Weighted cluster bounds for the infinite-U Hubbard model on the kagome lattice at n = 7/9

Spin-½ electrons move on an infinite two-dimensional lattice with sites A, B and C in each cell, and the operators c are projected so that no site is doubly occupied. Each cell's bonds, with the far end's cell offset in brackets, are A–B, A–C, B–C, B–A(1,0), C–A(0,1), B–C(1,−1). Each site has four bonds.

  H = −Σ_bonds t T_ij,

with T_ij = Σ_σ (c†_iσ c_jσ + h.c.) and n_i = n_i↑ + n_i↓. Here t = −1. There are n = 7/9 electrons per site, or 7/3 per cell, and e is the ground-state energy per site. How well do clusters of 2 to 10 sites bound e from below?

Bounds are rounded outwards (lower ones down, upper ones up). Unless stated otherwise, gaps and percentages come from the printed numbers.

Single bonds. First write H as a sum of two-site operators h.
  6 per cell: h = T_12. With N = 0 to 2 electrons the lowest levels are 0, −1 and 0.
A bond holds N = 14/9 on average, and the cheapest mixture has N = 1 and 2, with weights 4/9 and 5/9, so e ≥ 2 × [4/9 × (−1) + 5/9 × (0)] ≥ −0.8889.

Upper bounds come from trial states. Uncorrelated sites, filled at random, have energy 0. A Fermi sea with one fixed spin direction on each site (a net spin of 0.39 per site) gives e ≤ −0.6580. Separate strips holding 8/9 of the bonds, in matrix-product states of bond dimension 50, give e ≤ −0.6260. A gap is the distance from a lower bound to −0.6580, relative to the energy 0.6580 gained over the uncorrelated sites.

Anderson's clusters. Averaging a ground state over the lattice's symmetries keeps its energy and gives equivalent terms equal means. All sites are equivalent. So if a cluster operator h has the same total coefficient, for each type of term, as one cell of H − μ Σ n_i, then 3e − (7/3)μ = ⟨h⟩, which is at least the lowest level λ of h over all sectors of particle number and Sᶻ. Each bound has its own best μ, and a cluster's means refer to a mixture of the lowest states of h with the right density. The table gives the lower bound on e when each total is shared equally, and when the shares are optimized. Sites are named by position, so B10 is site B of cell (1,0).
row | sites | shape | bonds | largest sector | equal weights | optimized | gap | seconds
(a) | A00 B00 C00 | triangle | 3 | 6 | −0.8889 | −0.8889 | 35% | <0.1
(b) | A00 B00 C00 A01 | triangle, one dangling site | 4 | 12 | −0.9645 | −0.8889 | 35% | <0.1
(c) | A01 B01 C01 C10 A11 | two triangles | 6 | 30 | −0.8909 | −0.8344 | 27% | <0.1
(d) | A01 B01 C01 A02 C10 A11 | two triangles, one dangling site | 7 | 90 | −0.8682 | −0.7907 | 20% | 0.3
(e) | A01 B01 C01 A10 B10 C10 A11 | three triangles | 9 | 210 | −0.8391 | −0.7609 | 16% | 0.5
(f) | A01 B01 C01 A02 B02 C10 A11 C11 | two triangles, 6-ring | 10 | 560 | −0.8226 | −0.7744 | 18% | 1
(g) | A01 B01 C01 A02 C10 A11 B11 C11 | three triangles, one dangling site | 10 | 560 | −0.8576 | −0.7579 | 15% | 3
(h) | A01 B01 C01 A02 B02 C10 A11 B11 C11 | three triangles, 6-ring | 12 | 1680 | −0.8288 | −0.7567 | 15% | 4
(i) | A01 B01 C01 A10 B10 C10 A11 B11 C11 | four triangles | 12 | 1680 | −0.7912 | −0.7280 | 11% | 2
(j) | A01 B01 C01 A02 B02 C10 A11 B11 C11 A12 | four triangles, 6-ring | 14 | 4200 | −0.8115 | −0.7458 | 13% | 11
With equal weights (b), (c), (g), (h) and (j) each lose to some smaller cluster. Optimized, (d) with 6 sites beats every equal-weight row.

Number the sites as listed, from 1. Row (c) has bonds 12 13 23 24 25 45. Its optimized weights, at μ = 1.48, round to
  h = 5.7(T_12 + T_23 + T_24 + T_25)/4 + 0.3(T_13 + T_45)/2 − 0.61(n_1 + n_3 + n_4 + n_5)/4 − 3.83 n_2.
With 0, 1, 2, … electrons the lowest levels are about 0.00, −5.35, −5.927, −5.957, −5.957, −4.44. The proved minimum gives e ≥ [−5.9575 + 1.48 × 7/3]/3 ≥ −0.8348. A separate certificate, not shown, has less rounded coefficients, and its own minimum over all particle numbers gives −0.8344.

Row (d) has bonds 12 13 23 25 26 34 56. Its optimized weights, at μ = 2.02, round to
  h = 0.72 T_12 + 0.28 T_13 + 1.74 T_23 + 2.09(T_25 + T_26)/2 + 1.11 T_34 + 0.06 T_56 − 0.03 n_1 − 3.03 n_2 − 1.89 n_3 − 0.54 n_4 − 0.57(n_5 + n_6)/2.
The levels are about 0.00, −4.75, −6.63, −7.041, −7.086, −7.085, −6.06. The proved minimum gives e ≥ [−7.0865 + 2.02 × 7/3]/3 ≥ −0.7911. A separate certificate with less rounded coefficients gives −0.7907.

Row (i) has bonds 12 13 23 26 27 45 46 56 67 78 79 89. In its certificate, at μ = 2.25, h is the sum over rows of the coefficient times the average of the operators.
operators | equal share | mean at equal shares (uncertified) | optimized coefficient, rounded
T_ij, total 6:
  T_12, T_23, T_46, T_56, T_78, T_79 | 1/2 | −0.42 | 3.3
  T_13, T_45, T_89 | 1/4 | −0.37 | 0.04
  T_26, T_27, T_67 | 1/4 | −0.38 | 2.66
n_i, total −6.75:
  n_1, n_3, n_4, n_5, n_8, n_9 | 2/3 | 0.81 | −1.52
  n_2, n_6, n_7 | 1/3 | 0.71 | −5.23
The levels are about 0.00, −2.86, −5.72, −6.62, −6.95, −7.22, −7.435, −7.434, −7.434, −6.75. The proved minimum gives e ≥ [−7.4353 + 2.25 × 7/3]/3 ≥ −0.7285. A separate certificate with less rounded coefficients gives −0.7280. Equal weights let ⟨n_1⟩ exceed ⟨n_2⟩ by 0.10, and the optimum brings both to about 0.78.

Reweighting (i) gains 0.0632, or 47% of its gap at equal weights. By the unrounded bounds of separate runs, reweighting only n_i gives 24% of that gain and only T_ij gives 5%.

Result: −0.7280 ≤ e ≤ −0.6580, a gap of 11%. The lower bound comes from the separate certificate for row (i).